Spectral gap of wires joined as a wheel with six spokes

The wires are AB, AC, AF, BC of length 2; AD, AE, AG, BG, CD, DE, EF, FG of length 3. The Hamiltonian is −d²/dx², with ψ continuous and outgoing slopes that add up to zero at each vertex, so λ₁ = 0. Bound the gap λ₂. Then enclose the next levels.

Bounds are rounded outwards (lower ones down, upper ones up). Percentages and ratios come from the printed bounds.

No single cut disconnects the graph, so rearrangement compares it with a ring of the same length 32: λ₂ ≥ π²/256 ≥ 0.0385.

From above, take ψ linear on each wire, with A = 1, B = 6, C = −1, D = −11, E = −9, F = 3, G = 12.

wire | ℓ | ∫ψ′² | ∫ψ | ∫ψ²
AB | 2 | 25/2 | 7 | 86/3
AC | 2 | 2 | 0 | 2/3
AD | 3 | 48 | −15 | 111
AE | 3 | 100/3 | −12 | 73
AF | 2 | 2 | 4 | 26/3
AG | 3 | 121/3 | 39/2 | 157
BC | 2 | 49/2 | 5 | 62/3
BG | 3 | 12 | 27 | 252
CD | 3 | 100/3 | −18 | 133
DE | 3 | 4/3 | −30 | 301
EF | 3 | 48 | −9 | 63
FG | 3 | 27 | 45/2 | 189
all | 32 | 853/3 | 1 | 4013/3

With its mean removed, λ₂ ≤ (853/3)/(4013/3 − 1²/32) = 27296/128413 ≤ 0.2126.

On all such functions, ∫ψ′² − 0.21∫ψ² has the diagonal (1.45, 0.8433, 0.8433, 0.37, 0.37, 0.6067, 0.37) and the off-diagonals −0.57 for ℓ = 2 and −0.4383 for ℓ = 3. Of its pivots 1.45, 0.619, −0.399, 1.92, 0.556, 0.480, 0.022, one is negative, so these functions' gap exceeds 0.21. The rest of a general ψ vanishes at the vertices, adds its energy without a cross term, and costs at least π²/9. By Cauchy–Schwarz, 1/λ₂ ≤ 1/0.21 + 9/π², so λ₂ ≥ 0.1762. Dividing the wires into equal elements, the same two arguments give:

length | nodes | lower | upper | width/upper | time
1 | 27 | 0.1850 | 0.1887 | 2.0% | 2 ms
1/2 | 59 | 0.18555 | 0.18644 | 0.48% | 4 ms
1/4 | 123 | 0.18567 | 0.18590 | 0.12% | 8 ms
1/8 | 251 | 0.185706 | 0.185761 | 0.030% | 40 ms

On a wire of length ℓ, a solution of energy k² is fixed by its end values, which allows an exact count. The number of levels below k² is Σ⌊kℓ/π⌋ plus the number of negative Gaussian pivots of the vertex matrix with diagonal Σ cot kℓ and off-diagonals −1/sin kℓ.

Here every kℓ is below π, so only the pivots count.

k | pivots, A to G | count
0.43094 | 3.43, 1.49, −0.730, 5.52, 1.37, 1.15, 0.00019 | 1
0.43095 | 3.43, 1.49, −0.731, 5.52, 1.37, 1.15, −5.2×10⁻⁵ | 2

The count alone gives 0.1857092 ≤ λ₂ ≤ 0.1857180, and its lower bound is 4.8 times the first one.

The same count encloses the next levels, here beside Friedlander's lower bound (nπ/64)² and the levels ((n − 1)π/32)² of an interval, which are no bound in general.

n | Friedlander | interval | lower | upper
3 | 0.0216 | 0.0386 | 0.2273 | 0.2274
4 | 0.0385 | 0.0867 | 0.4562 | 0.4563
5 | 0.0602 | 0.154 | 0.5201 | 0.5202
6 | 0.0867 | 0.241 | 0.5524 | 0.5525
7 | 0.118 | 0.347 | 0.7739 | 0.7740
8 | 0.154 | 0.472 | 1.096 | 1.097
9 | 0.195 | 0.617 | 1.172 | 1.173
10 | 0.240 | 0.781 | 1.376 | 1.377
11 | 0.291 | 0.964 | 1.548 | 1.549
12 | 0.346 | 1.17 | 1.935 | 1.936